A ring of 22 squares around 1/10 of a flux quantum

· · · · · A ·
· B C D E F G
H I J ○ K L ·
M ○ ○ ○ ○ N ·
O P Q R S T ·
· · · · U V ·

A flux f = 1/10 threads the hole ○, and the lettered unit squares are field-free, with Neumann walls. Bound the lowest eigenvalue λ₁ of the continuum magnetic Laplacian.

Bounds, including those on the difference between two levels, are rounded outwards (lower ones down, upper ones up). Gaps and that difference come from the printed bounds.

For an upper bound, let ψ have constant modulus, and let its phase change only across the strips from the hole to the outside: D, M, N, P, Q and R of length 1; BI, CJ, EK, KL and SU of length 2; HIJ of length 3. They cross at right angles in I, J and K, and add like resistors, to Σ1/length = 53/6, so λ₁ ≤ (π/5)²/(22×53/6) ≤ 0.00204.

From below, split ψ into its means on the squares and a remainder, which costs at least π². That gives 1/λ₁ ≤ 1/a + 1/π², where a is the lowest level of the squares' graph Laplacian, with the phase π/5 on OP. Less 0.0013, that matrix has these Gaussian pivots:

square | neighbours | diagonal | pivot
A | F | 0.9987 | 0.999
B | C I | 1.9987 | 1.999
C | B D J | 2.9987 | 2.498
D | C E | 1.9987 | 1.598
E | D F K | 2.9987 | 2.373
F | A E G L | 3.9987 | 2.576
G | F | 0.9987 | 0.611
H | I M | 1.9987 | 1.999
I | B H J | 2.9987 | 1.864
J | C I | 1.9987 | 0.603
K | E L | 1.9987 | 1.409
L | F K N | 2.9987 | 1.159
M | H O | 1.9987 | 1.138
N | L T | 1.9987 | 1.117
O | M P | 1.9987 | 1.105
P | O Q | 1.9987 | 1.094
Q | P R | 1.9987 | 1.084
R | Q S | 1.9987 | 1.077
S | R T U | 2.9987 | 2.070
T | N S V | 2.9987 | 1.516
U | S V | 1.9987 | 1.340
V | T U | 1.9987 | 6.2×10⁻⁵

All 22 are positive, so a > 0.0013 and λ₁ ≥ 0.00129. On Crouzeix–Raviart triangles of diameter h:

h | edges | Liu's bound | linear Ritz | gap/Ritz | time
1 | 151 | 0.00142 | 0.00174 | 18% | 30 ms
1/2 | 566 | 0.00150 | 0.00163 | 8.0% | 40 ms
1/4 | 2188 | 0.001536 | 0.001586 | 3.2% | 70 ms
1/8 | 8600 | 0.001550 | 0.001571 | 1.3% | 0.3 s

Given Liu's bound on a higher level, Lehmann–Goerisch with quartic elements encloses two.

f | graph bound | given | λ₁ | λ₂ | strips' bound
1/16 | 0.000508 | λ₃ ≥ 0.164 | 0.0006100 to 0.0006101 | 0.1325 to 0.1326 | 3π²/37312 ≤ 0.000794
1/10 | 0.00129 | λ₃ ≥ 0.173 | 0.001559 to 0.001561 | 0.1234 to 0.1235 | 3π²/14575 ≤ 0.00204
1/8 | 0.00202 | λ₃ ≥ 0.18 | 0.002434 to 0.002435 | 0.1173 to 0.1174 | 3π²/9328 ≤ 0.00318
1/4 | 0.00804 | λ₃ ≥ 0.211 | 0.009637 to 0.009639 | 0.08874 to 0.08875 | 3π²/2332 ≤ 0.0127
3/8 | 0.0175 | λ₃ ≥ 0.236 | 0.02104 to 0.02105 | 0.06414 to 0.06415 | 27π²/9328 ≤ 0.0286
7/16 | 0.0228 | λ₃ ≥ 0.244 | 0.02738 to 0.02739 | 0.05446 to 0.05447 | 147π²/37312 ≤ 0.0389
1/2 | 0.0258 | λ₃ ≥ 0.247 | 0.03092 to 0.03093 | 0.04981 to 0.04982 | 3π²/583 ≤ 0.0508

At f = 1/2 they avoid crossing by 0.0188 to 0.0189, and the lower quartic state has these probabilities, in percent and uncertified:

  ·   ·   ·   ·   · 8.5   ·
  · 4.1 4.9 6.3 7.5 8.1 8.5
2.1 3.4 4.4   ○ 7.5 7.4   ·
0.9   ○   ○   ○   ○ 6.2   ·
0.2 0.1 0.6 2.0 3.7 4.9   ·
  ·   ·   ·   · 4.1 4.6   ·